Certified correlations of a spin-1 Heisenberg strip with two sites and one square per cell

Each cell n ∈ ℤ has spins aₙ and bₙ of length 1 (ħ = 1), and

H = Σₙ [aₙ·bₙ + bₙ·aₙ₊₂ + 0.75 aₙ·aₙ₊₁].

Bound the mean of O = bₙ·aₙ₊₂, averaged over n, in every ground state, and then other correlations.

Bounds are rounded outwards (lower ones down, upper ones up). Widths come from the printed bounds.

The spectrum of O runs from −2 to 1. A matrix-product state of bond dimension χ = 48 has energy at most U = −3.3804 per cell. A ground state of H is a trial state for H + tΣₙO, so if that operator's energy is at least L(t), then t⟨O⟩ ≥ L(t) − U.

For t = 2, that operator is the sum of the translates of

K = a₃·b₃ + 3 b₁·a₃ + 0.75 a₂·a₃.

The cluster also holds b₂, which this operator leaves free but the sectors count. The lowest sectors of K begin at −6.928 for total spin 1, −6.928 for 2 and −6.928 for 3. So ⟨O⟩ ≥ (−6.928 + 3.3804)/2 ≥ −1.774.

For t = −1, take

K = a₂·b₂ + 0.75 a₂·a₃.

The cluster also holds b₁, which this operator leaves free but the sectors count. For total spin 0, with b₁ + a₂ of length 0, 1 or 2, the matrix is [[0, √3/6, 0], [√3/6, −7/8, √15/24], [0, √15/24, −21/8]]. The lowest sectors of K begin at −2.64002 for total spin 0, −2.64002 for 1 and −2.64002 for 2. The lowest is a root of 32λ³ + 112λ² + 70λ − 7. So ⟨O⟩ ≤ (−2.641 + 3.3804)/(−1) ≤ −0.739.

Averaged over translations, any state's density matrix on the consecutive sites a₁, b₁, a₂, b₂, a₃, b₃, a₄ (written a₁…a₄) has equal marginals on its first and last five spins. Minimizing the energy over all such matrices, at round values of t picked with hindsight from the optimization below, gives:

t | L(t) | ⟨O⟩
−2 | −2.727 | ≤ −0.326
−1 | −2.407 | ≤ −0.973
−0.5 | −2.896 | ≤ −0.968
0.5 | −4.260 | ≥ −1.760
1 | −5.043 | ≥ −1.663
2 | −6.737 | ≥ −1.679

With t optimized for each side, and shown rounded, the interval closes as follows. Each row rests on separate certificates, which are not printed. At infinite t, H drops out, which leaves a bound on O alone, such as an end of its spectrum. Widths are fractions of the operator's spectral range.

best cluster tried of each length, by L(0) | L(0) | best t (lower, upper) | ⟨O⟩ | width | time
b₁…a₃ | −4.383 | ∞, −1.1183 | −2 to −0.830 | 39% | 0.06 s
b₁…b₃ | −3.682 | 2.096, −1.053 | −1.736 to −0.892 | 28% | 0.1 s
b₁…a₄ | −3.535 | 1.22, −0.716 | −1.667 to −0.994 | 22% | 0.3 s
a₁…a₄ | −3.535 | 1.24, −0.732 | −1.658 to −1.007 | 22% | 1 s

Without any U, a₁…a₄ allows −2 to 1; with U = −2.74999 (χ = 1), −1.919 to −0.376; with U = −3.058 (χ = 2), −1.829 to −0.653; with U = −3.319 (χ = 4), −1.702 to −0.928; with U = −3.357 (χ = 8), −1.676 to −0.976.

The same method bounds other means. The last two columns, from the density matrix that gives L(0) and from the trial state, are uncertified.

operator | spectral range | proved on a₁…a₄ | width | at L(0) | trial state
aₙ·bₙ | 3 | −1.658 to −1.007 | 22% | −1.376 | −1.303
bₙ·aₙ₊₂ | 3 | −1.658 to −1.007 | 22% | −1.376 | −1.303
aₙ·aₙ₊₁ | 3 | −1.288 to −0.587 | 23% | −1.044 | −1.032
(aₙ·bₙ)² | 3 | 1.905 to 3.064 | 39% | 2.466 | 2.344
bₙ·aₙ₊₁ | 3 | 0.552 to 1 | 15% | 0.920 | 0.910
(bₙ·aₙ₊₁)² | 3 | 1 to 1.178 | 5.9% | 1.004 | 1.004
bₙ·bₙ₊₁ | 3 | −1.288 to −0.482 | 27% | −1.044 | −0.934
aₙ·bₙ₊₁ | 3 | 0.509 to 1 | 16% | 0.920 | 0.818
aₙ·aₙ₊₂ | 3 | 0.695 to 1 | 10% | 1.000 | 0.844

These averages over n have consequences. The spins aₙ and bₙ are entangled for at least some n, as −1.007 < −1, the limit for separable states. The spins bₙ and aₙ₊₂ are entangled for at least some n, as −1.007 < −1.